Five quantum particles joined as a network of 5 bonds: bounds from springs

Five distinguishable particles of mass 1 move in the two-dimensional continuum at zero total momentum. They are bonded along 15, 23, 24, 34, 45, and H = Σpᵢ²/2mᵢ + Σ_bonds v(r), with ħ = 1. Bound the ground-state energy E for v = −1/r and v = r⁶.

Bounds are rounded outwards (lower ones down, upper ones up), and the constants in their formulas in the safe direction. Percentages come from the printed numbers.

If the kinetic energy is at least Σap², with each p conjugate to its bond, then E is at least the sum of the lowest levels e(a) of ap² + v. The naive split divides each particle's 1/2m equally among its bonds. Any springs kr²/2 on the bonds give a split that wastes nothing: if their ground state has ⟨r²⟩ = D on a bond, then a = kD²/2 and p = Σₗ⟨rₗ·r⟩pₗ/⟨r²⟩ (optimized Hall–Post). In the tables D, a and e are rounded down in turn, and sums count each bond of a row. For k = 1 the normal modes' z = ω² solve (z − 3)(z³ − 7z² + 13z − 5) = 0, and are 0.519, 2.31, 3, 4.17, so Σω = ΣD ≈ 6.01.
bonds | naive a | D | a
15 | 1/2 + 1/4 = 3/4 | 1.35692 | 0.92061
23 | 1/4 + 1/4 = 1/2 | 1.15470 | 0.66666
24, 34 | 1/4 + 1/6 = 5/12 | 1.11840 | 0.62540
45 | 1/6 + 1/4 = 5/12 | 1.26620 | 0.80163

For v = −1/r, scaling gives e(a) = −1/a. The best springs obey k ∝ 1/D^(3/2), solved by iteration (0.04 s) and rounded.
bond | naive e | e at k = 1 | tuned k | D | a | e
15 | −1.3334 | −1.0863 | 0.37 | 2.2054 | 0.8998 | −1.1114
23 | −2.0000 | −1.5001 | 0.95 | 1.1744 | 0.6551 | −1.5265
24 (×2) | −2.4000 | −1.5990 | 1 | 1.1352 | 0.6443 | −1.5521
45 | −2.4000 | −1.2475 | 0.55 | 1.6890 | 0.7844 | −1.2749
Summing over bonds gives E ≥ −10.5334 (naive), −7.0319 (k = 1) and −7.0170 (tuned k). Parabolas α + 0.467 kr²/2 that touch v lie above it, so envelope theory gives Σα + Σω ≤ −5.2605 + 5.1312 × √0.467, and E ≤ −1.7539. A Gaussian with variances sD has ⟨H⟩ ≤ 1.2828/s − 5.3173/√s, so E ≤ −5.5101 at s = 0.233. Write it as exp(−ρ²/4s). Any function of this hyperradius ρ sees at most −0.64140∇² − 13.576/ρ in 8 dimensions, the operator that reproduces those terms, so E ≤ −5.8643. A sum of 50 Gaussians reaches −6.5859 (5.2 s).
Thus −7.0170 ≤ E ≤ −6.5859. Relative to the best upper bound, the three splits fall short by 60%, 6.8% and 6.5%, and the envelope misses by 73%. Tuning the springs closes 3% of the gap left at k = 1.

For v = r⁶, scaling gives e(a) ≥ 2.60938 a^(3/4). The best springs obey k ∝ D², solved by iteration (0.04 s) and rounded.
bond | naive e | e at k = 1 | tuned k | D | a | e
15 | 2.102 | 2.4524 | 1 | 1.35954 | 0.92417 | 2.4595
23 | 1.551 | 1.9251 | 0.86 | 1.25491 | 0.67716 | 1.9478
24 (×2) | 1.353 | 1.8350 | 0.82 | 1.22676 | 0.61702 | 1.8166
45 | 1.353 | 2.2106 | 0.93 | 1.31615 | 0.80549 | 2.2186
Summing over bonds gives E ≥ 7.712 (naive), 10.2581 (k = 1) and 10.2591 (tuned k). Parabolas α + 3.33 kr²/2 that touch v lie below it, so envelope theory gives Σα + Σω ≥ −3.457 + 5.674 × √3.33, and E ≥ 6.897. A Gaussian with variances sD has ⟨H⟩ ≤ 1.4187/s + 502.15 s³, so E ≤ 10.799 at s = 0.175. Functions of its hyperradius see at most −0.70935∇² + 0.52308 ρ⁶ in 8 dimensions, so E ≤ 10.551. A sum of 50 Gaussians reaches 10.349 (1.6 s).
Thus 10.2591 ≤ E ≤ 10.349. Relative to the best upper bound, the three splits fall short by 25%, 0.88% and 0.87%, and the envelope misses by 33%. Tuning the springs closes 1% of the gap left at k = 1.